Quantum Max Cut on a graph with 7 vertices and 11 edges

On 7 qubits, hᵢⱼ = (1 − SWAPᵢⱼ)/2 projects on a singlet. Bound the top eigenvalue λ of Σ hᵢⱼ over the 11 edges 1–2, 2–3, 2–6, 3–4, 3–5, 3–6, 4–5, 4–6, 5–6, 5–7, 6–7.

Bounds are rounded outwards (lower ones down, upper ones up). Percentages come from the printed bounds, and the share of λ that the matching achieves is rounded down.

Any state's score bounds λ from below. A maximum cut, {1,3,6,7} | {2,4,5}, misses 3–6, 4–5, 6–7, and scores 8/2 as a product state. Singlets on the matching 2–6, 3–4, 5–7 leave 1/4 on the other edges, and score 3 + 8/4 = 5.

From above, a star of d edges has Σh ≤ (d+1)/2, so the positive parts of 2⟨h⟩ − 1 form a fractional matching. Its dual, yᵢ + yⱼ ≥ 1 with y = 1 on {2} and 1/2 on {3…7} (0 elsewhere), gives λ ≤ (11 + 3.5)/2 = 7.25.

Squares of Hermitian operators are nonnegative, and expand by h² = h and {hᵢⱼ, hᵢₖ} = (hᵢⱼ + hᵢₖ − hⱼₖ)/2.
  (5 − 3(h₁₂ + h₂₃) − 2h₂₆)² = 25 − 13.5(h₁₂ + h₂₃) − 10h₂₆ − 4.5h₁₃ − 3(h₁₆ + h₃₆), weight 23
  (2 − (h₃₅ + h₄₅ + h₅₆ + h₅₇))² = 4 − 1.5(h₃₅ + h₄₅ + h₅₆ + h₅₇) − 0.5(h₃₄ + h₃₆ + h₃₇ + h₄₆ + h₄₇ + h₆₇), weight 126
  (7 − 2(h₂₆ + h₃₆) − 4h₄₆ − 3h₆₇)² = 49 − 15(h₂₆ + h₃₆) − 26h₄₆ − 21h₆₇ − 2h₂₃ − 4(h₂₄ + h₃₄) − 3(h₂₇ + h₃₇) − 6h₄₇, weight 6
  (3 − 2(h₃₄ + h₃₅ + h₄₅))² = 9 − 6(h₃₄ + h₃₅ + h₄₅), weight 22
  (3 − 2(h₃₄ + h₃₆ + h₄₆))² = 9 − 6(h₃₄ + h₃₆ + h₄₆), weight 17
  (3 − 2(h₅₆ + h₅₇ + h₆₇))² = 9 − 6(h₅₆ + h₅₇ + h₆₇), weight 22
The weighted sum is ≥ 0, with constant 23×25 + 126×4 + 6×49 + 22×9 + 17×9 + 22×9 = 1922. Dropping non-edges, each coefficient of −h should reach 321:
  1–2: 23×13.5 = 310.5, short by 10.5
  2–3: 23×13.5 + 6×2 = 322.5
  2–6: 23×10 + 6×15 = 320, short by 1
  3–4: 126×0.5 + 6×4 + 22×6 + 17×6 = 321
  3–5: 126×1.5 + 22×6 = 321
  3–6: 23×3 + 126×0.5 + 6×15 + 17×6 = 324
  4–5: 126×1.5 + 22×6 = 321
  4–6: 126×0.5 + 6×26 + 17×6 = 321
  5–6: 126×1.5 + 22×6 = 321
  5–7: 126×1.5 + 22×6 = 321
  6–7: 126×0.5 + 6×21 + 22×6 = 321
Since h ≤ 1, λ ≤ (1922 + 11.5)/321 < 6.0234.

Diagonalization certifies 5.66776 ≤ λ ≤ 5.66777. Measured from the lower end, the stars are 28% off and these squares 6.3%. At level k of a hierarchy, a semidefinite program finds the best sum of squares of degree-k polynomials in Paulis or swaps:
  Pauli level 1 (21 moments): λ ≤ 7.2839, 29% off
  swap level 1 (126 moments): λ ≤ 5.7521, 1.5% off
  Pauli level 2 (126 moments): λ ≤ 5.7048, 0.65% off
  swap level 2 (231 moments, 2 s): λ ≤ 5.66777, <0.001% off

Uncertified ⟨h⟩ at swap level 1 (in brackets, the top eigenstate): 0.82 (0.83) on 1–2, 0.58 (0.58) on 2–3, 0.44 (0.40) on 2–6, 0.35 (0.21) on 3–4, 0.58 (0.56) on 3–5, 0.28 (0.29) on 3–6, 0.48 (0.57) on 4–5, 0.76 (0.82) on 4–6, 0.08 (0.06) on 5–6, 0.75 (0.74) on 5–7, 0.63 (0.61) on 6–7. The relaxation puts 7.636 on the 21 pairs within {1…7}, where a total spin ≥ 1/2 allows (7 − 1)(7 + 3)/8 = 7.5. That constraint alone gives 5.7351, closing 20% of the gap.

Total spin 7/2 scores 0. For each lower total spin S, the top eigenvalue, and its bound from swap level 1 with ⟨hS²⟩ = S(S+1)⟨h⟩ imposed:
  S = 5/2, irrep [6,1], dimension 7 − 1 = 6: 3.030; bound 3.031
  S = 3/2, irrep [5,2], dimension 21 − 7 = 14: 4.783; bound 4.817
  S = 1/2, irrep [4,3], dimension 35 − 21 = 14: 5.668; bound 5.725
Only S = 1/2 has a bound reaching λ.

By the printed squares alone, the matching achieves 5/6.0234 ≥ 83.0% of λ.